Lower bounds from spin-reflection positivity for a C₉H₇ radical with one square and one hexagon in the Hubbard model

The molecule is C₉H₇, with the SMILES [CH2]c1cccc2c1C=C2. Its nine carbons, numbered in that order, have one π orbital each, and the 10 bonds are 1–2–…–9, 2–7 and 6–9. The Hamiltonian is H = −t Σ hᵢⱼ + U Σ nᵢ↑nᵢ↓, where hᵢⱼ = Σσ (c†ᵢσ cⱼσ + h.c.) hops along a bond. Here t = 1 and U = 1.5, so energies are in units of t.

E(M) is the lowest energy of this finite lattice model with nine π electrons and Sᶻ = M, that is, with total spin at least M. We certify these energies and the spin gap.

Bounds are rounded outwards (lower ones down, upper ones up), unless marked ≈. Differences and percentages come from the printed numbers, and errors marked < are rounded up.

Atoms 1, 3, 5, 7 and 9 form one sublattice, against four in the other, and we start from half the difference, M = 1/2. Exchange particles and holes for the down spins, with a sign on one sublattice. A state becomes a 126×126 matrix W, indexed by the occupations a of five up electrons and b of five down holes. H acts as L(W) = TW + WT + D∘W, where T is the spinless hopping, ∘ multiplies entries, and D(a, b) = 7.5 − 1.5a·b. The cross term is minus a Gram matrix.

Replacing a Hermitian W by |W| can't raise that term and changes no other, so some lowest state has W₀ ⪰ 0 (Lieb). If W ≻ 0 and L(W) ⪰ eW, then E(1/2) tr(W₀W) = tr(W₀L(W)) ≥ e tr(W₀W). This matrix form of Barta's bound needs only 126×126 factorizations for 15,876 amplitudes. The Hückel levels are ±2.402, ±1.559, ±1.293, ±0.358 and 0. W = 1 has L(W) = 2T, so the lowest five give e ≈ 2×(−5.612) = −11.224. The best determinant found gives −8.05659 and a converged Lanczos vector −8.38010. Errors below are measured from the latter, as shares of the correlation energy between the two, 0.32351.

The matrix exp(−βT) is a projected spin-density-wave state, and multiplying its entries by exp(−gD), a Gutzwiller factor, keeps it positive. With tr W² = 1 and δ = 10⁻⁷ added to the diagonal, the largest e and the Rayleigh quotient bracket E(1/2) (a dash is below −100):

β | g = 0 | g = 0.05 | g = 0.1 | g = 0.2 | g = 0.3
0.3 | [−9.6, −5.2] | [−9.7, −4.9] | [−9.8, −4.7] | [−9.9, −4.2] | [−10.0, −3.7]
0.5 | [−9.04, −6.8] | [−9.11, −6.6] | [−9.20, −6.4] | [−9.36, −5.9] | [−9.6, −5.4]
0.7 | [−13.0, −7.60] | [−8.86, −7.51] | [−8.89, −7.38] | [−9.05, −7.0] | [−9.23, −6.5]
1.5 | [–, −8.06] | [−35, −8.16] | [−14.3, −8.21] | [−8.64, −8.18] | [−8.78, −7.97]
3 | [–, −8.03] | [−50, −8.17] | [−24, −8.26] | [−19, −8.324] | [−15.9, −8.20]
10 | [–, −7.97] | [–, −8.12] | [−82, −8.22] | [−50, −8.303] | [−38, −8.20]

The best lower bound here, at β = 1.5 and g = 0.2, errs by 80%, and the best upper bound, at β = 3 and g = 0.2, by 17%. The latter state's own lower bound is worse than that of W = 1. Lanczos vectors grown from W = 1 needn't be positive, so δ is tuned for their lower bounds.

steps | least eigenvalue of W | δ | E(1/2) ≥ | error | E(1/2) ≤ | error
4 | −0.04 | 0.1 | −9.28 | 278% | −7.211 | 361%
8 | −0.006 | 0.1 | −8.76 | 117% | −8.263 | 36%
12 | −0.003 | 0.1 | −9.29 | 281% | −8.360 | 6.2%
16 | −8×10⁻⁴ | 0.01 | −8.59 | 65% | −8.3783 | 0.56%
24 | −2×10⁻⁵ | 0.001 | −8.448 | 21% | −8.38009 | 0.0031%
32 | 3×10⁻⁵ | 3×10⁻⁵ | −8.38102 | 0.28% | −8.38010 | <0.004%

After 76 Lanczos steps, W's eigenvalues begin 0.940, 0.196, 0.186, 0.116 and 0.100. With δ = 10⁻⁷ it proves −8.38012 ≤ E(1/2) ≤ −8.38010, in 0.1 s. Other sectors go the same way.

M | size of W | free electrons | E(M) ≥ | E(M) ≤ | E(M) − E(M − 1)
1/2 | 126 | −11.224 | −8.3802 | −8.3801 | –
3/2 | 84 | −10.508 | −7.8932 | −7.8931 | [0.4869, 0.4871]
5/2 | 36 | −7.922 | −5.9301 | −5.9300 | [1.9630, 1.9632]
7/2 | 9 | −4.804 | −3.6193 | −3.6192 | [2.3107, 2.3109]
9/2 | 1 | 0.000 | 0.0000 | 0.0000 | [3.6192, 3.6193]

So the ground state is a doublet, and the lowest state of higher spin is 0.4869 to 0.4871 above it, against 0.716 for free electrons.